Second-order bounds on the quadrupole moment Θ_xx of guanidine

Guanidine, CH₅N₃, has the SMILES NC(N)=N, whose order numbers its heavy atoms. It is held planar, with these (y, z) in Å: N1 (0.84, 0.81), C2 (−0.30, 0.03), N3 (−0.04, −1.32), N4 (−1.52, 0.44), H on N1 (1.77, 0.43), H on N1 (0.76, 1.82), H on N3 (0.88, −1.72), H on N3 (−0.84, −1.94), H on N4 (−1.56, 1.46). Ĥ is the Coulomb Hamiltonian of 8 electrons (24 more are frozen) in 8 orbitals: 1a″² 2a″² 13a′² 3a″² of Hartree–Fock (RHF) in cc-pVDZ, and the span of their 4 most occupied MP2 natural virtuals. Its rounded integrals define a finite-basis problem, not the continuum one. Energies are in Eh, with totals counted from E(RHF) = −204.139 Eh. The Fock levels are 1a″ −0.556 (35% on C2), 2a″ −0.409 (52% on N1), 13a′ −0.404 (85% on N4), 3a″ −0.332 (62% on N4), 4a″ 0.394 (56% on C2), 14a′ 0.926, 5a″ 1.033 and 6a″ 1.079. Percentages are uncertified weights of orbitals on atoms and, below, of vectors in excitations i → a of the RHF determinant (only the largest are listed).

ψ is the lowest of 924 ¹A′ states (in Cs), and A is the quadrupole moment Θ_xx, ½Σq(3x² − r²) over all charges q, about the centre of nuclear charge (in ea₀²). Operators are projected on these states. Enclose ⟨A⟩ in ψ with a width quadratic in the error of the trial states φ: configuration interaction with at most a given number of unpaired electrons, the seniority. A sharp floor under the second level may be used. Bounds are rounded outwards. Widths are taken from the printed bounds; other table entries, intermediate steps and diagnostics use unrounded values.

As exceptions, shares of the width and ratios quoted in the text come from the printed numbers. The bound s on the sine of φ's angle to ψ is rounded up.

The one-electron matrix of A has the rounded eigenvalues −1.34, 1.02, 1.21, 2.59, 2.67, 3.09, 3.89, 4.67, and the nuclei and frozen electrons add −24.19. Filling the unrounded ones from either end with 4 pairs gives A₋ = −17.3 ≤ A ≤ A₊ = 4.5. The second ¹A′ level (89% 3a″ → 4a″), rounded down, is β = 0.409. A verified Cholesky factorization of Ĥ − β plus a rank-one term proves that only ψ lies below it (this step needs the whole matrix, and is not timed below). Let E and a be the means in φ, r = (Ĥ − E)φ, σ = ‖r‖ and f = (A − a)φ. By Temple and Eckart, the sine of φ's angle to ψ is at most s = σ/√(σ² + (β − E)²).

For x ⊥ φ, subtracting [Ĥ, |x⟩⟨φ| − |φ⟩⟨x|] from A leaves ⟨A⟩ unchanged since ψ is an eigenstate (the hypervirial theorem). In φ, the mean becomes a′ = a − 2⟨r, x⟩ and the spread ρ = ‖f − Kx‖, where K is Ĥ − E projected off φ. Splitting ψ along and across φ then puts ⟨A⟩ between a′ ∓ 2sρ + s²(A∓ − a′ ∓ 2σ‖x‖), and solving Kx ≈ f removes the term linear in s.

Seniority 4 has E = −0.0609 and σ = 0.02264, so s = 0.02264/√(0.02264² + 0.4699²) ≈ 0.0482. It has a = −5.3183, ‖f‖ = 3.090 and ⟨r, f⟩ = 0.000660. On f, K has mean 0.75367 and root mean square 0.78777, so the best multiple is x = (0.75367/0.78777²) f = 1.21 f, with ρ = 3.090×√(1 − (0.75367/0.78777)²) ≈ 0.899. With x minimizing ρ among m vectors f, Kf, …:
m | ms | ρ | ‖x‖ | a′ | 2sρ | lower | upper
0 | – | 3.09 | 0 | −5.3183 | 0.297 | −5.65 | −4.99
1 | 2 | 0.899 | 3.75 | −5.3199 | 0.0866 | −5.44 | −5.21
2 | 4 | 0.401 | 4.32 | −5.3202 | 0.0386 | −5.39 | −5.25
4 | 7 | 0.128 | 4.51 | −5.3196 | 0.0124 | −5.361 | −5.284
8 | 10 | 0.0187 | 4.55 | −5.3197 | 0.00180 | −5.350 | −5.294
16 | 14 | 0.000119 | 4.55 | −5.3197 | 1.14×10⁻⁵ | −5.348 | −5.296

At m = 8 the bounds are −5.3197 − 0.00180 − 0.00232×(11.98 + 0.21) and −5.3197 + 0.00180 + 0.00232×(9.82 + 0.21). The two terms in ρ are then 6.4% of the width, against 90% at m = 0. The last x is 67% 1a″ → 4a″ and 19% 3a″ → 4a″, and its largest contributions to a′ − a are −0.00084 (1a″ 13a′ 3a″ → 4a″ 14a′ 6a″), −0.00058 (1a″ 2a″ 3a″ → 4a″ 5a″ 6a″) and 0.00020 (1a″ 2a″ 13a′ → 4a″ 14a′ 5a″).

Diagonalization gives −5.320, from which these errors are counted. Each row uses the first m within 15% of its best width, and the last column divides its width by 0.117, the distance from RHF's −5.203 to the uncertified true −5.320 (A₋ or A₊ marks a bound no better than that):
φ | dimension | σ | s | error of a | of the last a′ | width at m = 0 | m used | lower | upper | relative width
RHF | 1 | 0.327 | 0.624 | 0.12 | 0.0092 | 18 | 2 | −13 | 1 | 120
seniority 0 | 70 | 0.252 | 0.500 | 0.087 | 0.0066 | 13 | 4 | −9.1 | −2.0 | 61
seniority 2 | 390 | 0.212 | 0.429 | 0.0067 | 0.011 | 9.4 | 4 | −8.1 | −3.0 | 44
seniority 4 | 750 | 0.0226 | 0.0482 | 0.0014 | 3.1×10⁻⁵ | 0.66 | 8 | −5.350 | −5.294 | 0.48
seniority 6 | 910 | 0.0119 | 0.0253 | −5.9×10⁻⁵ | 9.4×10⁻⁶ | 0.34 | 8 | −5.329 | −5.312 | 0.15

From seniority 0 to seniority 6, s falls 20-fold, the plain width 38-fold and the corrected one 420-fold. The RHF value, −5.20296, is first excluded by seniority 4, and seniority 6 proves that correlation in this space lowers ⟨A⟩ by 0.109 to 0.127 ea₀². ⟨A⟩ is negative, as seniority 0 is the first to prove. Of the uncertified shift, −0.117, changes of occupation (chiefly 2a″ −0.012, 13a′ −0.016, 3a″ −0.037, 4a″ +0.045 and 14a′ +0.015) supply −0.048. The other −0.069 is off-diagonal, A_pq times the density matrix, with its largest terms from 1a″–4a″ (2×1.97×(−0.0199) ≈ −0.078), 3a″–4a″ (2×0.805×(−0.0104) ≈ −0.017) and 3a″–6a″ (2×0.719×0.0115 ≈ 0.017).